Casimir bounds for spins 2 on an octagonal antiprism

All 16 sites have spin s = 2. H = Σ J Sᵢ·Sⱼ over 32 bonds:
J = 1 on the path 1–2–…–16, 1–8, 1–9, 1–10, 2–10, 2–11, 3–11, 3–12, 4–12, 4–13, 5–13, 5–14, 6–14, 6–15, 7–15, 7–16, 8–16, 9–16
Bound E₀, the lowest of its 1.5×10¹¹ energies, by splitting H into solvable pieces.

Bounds, including those in the coupled state's steps, are rounded outwards (lower ones down, upper ones up). Gaps, the slack and its shares come from the printed numbers.

If H is a sum of pieces, E₀ is at least the sum of their lowest eigenvalues. S(A) sums the spins on the sites A, so S(A)² = Σ s(s+1) + 2Σ Sᵢ·Sⱼ. Two such spins of sizes a and b, coupled to c (written a ⊗ b → c), have S(A)·S(B) = [c(c+1) − a(a+1) − b(b+1)]/2. Images are under the 32 symmetries generated by (1 2)(3 8)(4 7)(5 6)(9 11)(12 16)(13 15), (1 8 7 6 5 4 3 2)(9 16 15 14 13 12 11 10) and (1 9 8 16 7 15 6 14 5 13 4 12 3 11 2 10).

Minimizing each bond, E₀ ≥ −32×2×(2 + 1) = −192. That would need S₁·S(2,8,9,10) = −4×6 = −24, below its minimum −18.

A star is a site with some of its neighbours. A linear program shares the couplings among stars:
  0.5 S₁·S(2,8,9,10) ≥ −0.5×2×(8 + 1) = −9 [16 images]
Pairs in several pieces get their full J: 2×0.5 = 1 on 1–2, 1–9 (and pairs equivalent by symmetry). So E₀ ≥ −16×9 = −144. No weights do better: ⟨Sᵢ·Sⱼ⟩ = −5 on 1–2; −4 on 1–9 (and images) obeys all such inequalities at this energy. But it makes S(1,2,10)² = 18 + 2×(−5 − 2×4) = −8, below its minimum 0.

Adding triangles:
  0.25 S₁·S(2,8) ≥ −0.25×2×(4 + 1) = −2.5 [16 images]
  0.25 S(1,2,10)² ≥ 0 [16 images]
Pairs in several pieces get their full J: 0.5 + 2×0.25 = 1 on 1–2; 2×0.5 = 1 on 1–9 (and pairs equivalent by symmetry). Subtract the squares' s(s+1) terms, 12×6 = 72. So E₀ ≥ −16×2.5 − 72 = −112. Bicliques such as S(1,9)·S(8,10) gain nothing.

S(A)², S(B)² and S(A)·S(B) commute, so mixed pieces are solvable too, bonded or not:
  −0.012 S(1,2)·S(9,14,15,16) + 0.006 S(1,2)² + 0.004 S(9,14,15,16)² is least at 4 ⊗ 6 → 10: −0.012×24 + 0.006×20 + 0.004×42 = 0 [32 images]
  −0.012 S(1,2,9)·S(7,8,11) + 0.002 S(1,2,9)² + 0.011 S(7,8,11)² is least at 6 ⊗ 3 → 9: −0.012×18 + 0.002×42 + 0.011×12 = 0 [32 images]
  −0.034 S(1,9)·S(2,7,11,16) + 0.016 S(1,9)² + 0.012 S(2,7,11,16)² is least at 4 ⊗ 5 → 9: −0.034×20 + 0.016×20 + 0.012×30 = 0 [16 images]
  −0.008 S(1,13)·S(3,4,10,11) + 0.002 S(1,13)² + 0.004 S(3,4,10,11)² is least at 4 ⊗ 4 → 8: −0.008×16 + 0.002×20 + 0.004×20 = −0.008 [16 images]
  0.366 S₁·S(2,8,9,10) + 0.072 S(2,8,9,10)² is least at 2 ⊗ 5 → 3: 0.366×(−12) + 0.072×30 = −2.232 [16 images]
  −0.004 S₁·S(9,10,11,16) + 0.002 S(9,10,11,16)² is least at 2 ⊗ 2 → 4: −0.004×4 + 0.002×6 = −0.004 [16 images]
  −0.014 S(1,2)·S(4,11,12) + 0.014 S(1,2)² + 0.002 S(4,11,12)² is least at 3 ⊗ 6 → 9: −0.014×18 + 0.014×12 + 0.002×42 = 0 [32 images]
  −0.008 S₁·S₁₁ ≥ −0.008×2×2 = −0.032 [16 images]
Pairs in several pieces get their full J: 2×0.366 + 0.144 + 2×0.028 + 2×0.022 + 2×0.012 + 8×0.008 + 7×0.004 − 2×0.012 − 2×0.034 = 1 on 1–2; 0.144 + 4×0.008 + 2×0.004 − 2×0.008 − 6×0.012 − 2×0.014 − 2×0.034 = 0 on 1–3; 2×0.024 + 2×0.008 + 0.004 − 2×0.008 − 2×0.012 − 2×0.014 = 0 on 1–4; 2×0.366 + 2×0.144 + 0.032 + 2×0.024 + 0.008 + 4×0.004 − 2×0.004 − 2×0.008 − 6×0.012 − 2×0.014 = 1 on 1–9; 2×0.144 + 2×0.008 + 4×0.004 − 2×0.004 − 3×0.008 − 8×0.012 − 4×0.014 − 4×0.034 = 0 on 1–11; 0.024 + 2×0.022 + 0.008 − 4×0.012 − 2×0.014 = 0 on 1–12; 0.024 + 2×0.022 + 0.004 − 6×0.012 = 0 on 1–13 (and pairs equivalent by symmetry). Subtract the squares' s(s+1) terms, 9.568×6 = 57.408. So E₀ ≥ −16×0.008 − 16×2.232 − 16×0.004 − 16×0.032 − 57.408 = −93.824.

Any state's mean energy bounds E₀ from above. A collinear state with 2, 4, 6, 8, 9, 11, 13, 15 down frustrates 1–10, 2–11, 3–12, 4–13, 5–14, 6–15, 7–16, 8–9 and gives −24×4 + 8×4 = −64. In a coupled state Sᵢ acts as gᵢS(A) (projection theorem), with g = 1 at first. Joining A to B adds the energy K times the product S(A)·S(B), where K = Σ J gᵢgⱼ over the bonds between them:
  Align S(1,10,16) to 6: g = 1/3, inner bonds 1×4 = 4.
  Align S(6,13,15) to 6: g = 1/3, inner bonds 1×4 = 4.
  S(6,13,15) with S₁₄, 6 ⊗ 2 → 4: product (20 − 42 − 6)/2 = −14, K = 3×1×(1/3) = 1, energy −14; g scales by (42 − 14)/20 = 7/5 and −2/5.
  S(1,10,16) with S₉, 6 ⊗ 2 → 4: product (20 − 42 − 6)/2 = −14, K = 3×1×(1/3) = 1, energy −14; g scales by (42 − 14)/20 = 7/5 and −2/5.
  S(1,9,10,16) with S₃, 4 ⊗ 2 → 6: product (42 − 20 − 6)/2 = 8, K = 0, energy 0; g scales by (20 + 8)/42 = 2/3 and 1/3.
  S(1,3,9,10,16) with S₂, 6 ⊗ 2 → 4: product (20 − 42 − 6)/2 = −14, K = 2×1×(14/45) + 1×(1/3) = 43/45, energy −602/45; g scales by (42 − 14)/20 = 7/5 and −2/5.
  S(1,2,3,9,10,16) with S₁₂, 4 ⊗ 2 → 6: product (42 − 20 − 6)/2 = 8, K = 1×(7/15) = 7/15, energy 56/15; g scales by (20 + 8)/42 = 2/3 and 1/3.
  S(1,2,3,9,10,12,16) with S₁₁, 6 ⊗ 2 → 4: product (20 − 42 − 6)/2 = −14, K = 1×(−4/15) + 1×(14/45) + 1×(196/675) + 1×(1/3) = 451/675, energy −6314/675; g scales by (42 − 14)/20 = 7/5 and −2/5.
  S(1,2,3,9,10,11,12,16) with S₅, 4 ⊗ 2 → 6: product (42 − 20 − 6)/2 = 8, K = 0, energy 0; g scales by (20 + 8)/42 = 2/3 and 1/3.
  S(1,2,3,5,9,10,11,12,16) with S₄, 6 ⊗ 2 → 4: product (20 − 42 − 6)/2 = −14, K = 1×(196/675) + 1×(1/3) + 1×(14/45) = 631/675, energy −8834/675; g scales by (42 − 14)/20 = 7/5 and −2/5.
  S(6,13,14,15) with S₈, 4 ⊗ 2 → 6: product (42 − 20 − 6)/2 = 8, K = 0, energy 0; g scales by (20 + 8)/42 = 2/3 and 1/3.
  S(6,8,13,14,15) with S₇, 6 ⊗ 2 → 4: product (20 − 42 − 6)/2 = −14, K = 2×1×(14/45) + 1×(1/3) = 43/45, energy −602/45; g scales by (42 − 14)/20 = 7/5 and −2/5.
  S(1…5,9,10,11,12,16) with S(6,7,8,13,14,15), 4 ⊗ 4 → 0: product (0 − 20 − 20)/2 = −20, K > 0.463628, energy < −9.2725.
So E₀ ≤ 2×4 − 2×14 − 2×602/45 + 56/15 − 6314/675 − 8834/675 − 9.2725 < −74.736, with S = 0.

method | certified E₀ | relative gap to −82.476
32 bonds | ≥ −192.000 | 133%
+ 176 stars | ≥ −144.000 | 75%
+ 16 triangles | ≥ −112.000 | 36%
+ 16 bicliques | ≥ −112.000 | 36%
176 pieces as above | ≥ −93.824 | 14%
best mixed pieces found on pairs, ≤ 6 connected sites, stars or bicliques (0.1 s) | ≥ −93.557 | 13%
SDP, ⟨O†O⟩ ≥ 0 for O linear in the spins (8 moments, <0.1 s) | ≥ −104.620 | 27%
SDP, O quadratic (284 moments, 0.4 s) | ≥ −84.739 | 2.7%
collinear | ≤ −64.000 | 22%
coupled | ≤ −74.736 | 9.4%
matrix-product state (80 multiplets kept, S = 0, 4 s) | ≤ −82.476 | 0

Uncertified ⟨Sᵢ·Sⱼ⟩, averaged over images, in the matrix-product state (coupled state in brackets): −3.42 (−4.31) on 1–2, −1.73 (−0.37) on 1–9. The last split's slack, −82.476 + 93.824 = 11.348, divides among its pieces by how far their means in that state (from unrounded correlations) exceed their minima:
piece | mean | minimum | share with images
−0.034 S(1,9)·S(2,7,11,16) + 0.016 S(1,9)² + 0.012 S(2,7,11,16)² | 0.173 | 0 | 24%
−0.012 S(1,2,9)·S(7,8,11) + 0.002 S(1,2,9)² + 0.011 S(7,8,11)² | 0.082 | 0 | 23%
0.366 S₁·S(2,8,9,10) + 0.072 S(2,8,9,10)² | −2.074 | −2.232 | 22%
−0.014 S(1,2)·S(4,11,12) + 0.014 S(1,2)² + 0.002 S(4,11,12)² | 0.045 | 0 | 13%
−0.012 S(1,2)·S(9,14,15,16) + 0.006 S(1,2)² + 0.004 S(9,14,15,16)² | 0.039 | 0 | 11%
−0.008 S(1,13)·S(3,4,10,11) + 0.002 S(1,13)² + 0.004 S(3,4,10,11)² | 0.023 | −0.008 | 4%
−0.004 S₁·S(9,10,11,16) + 0.002 S(9,10,11,16)² | 0.005 | −0.004 | 1%
−0.008 S₁·S₁₁ | −0.026 | −0.032 | 1%
Rounding makes the shares total 99%.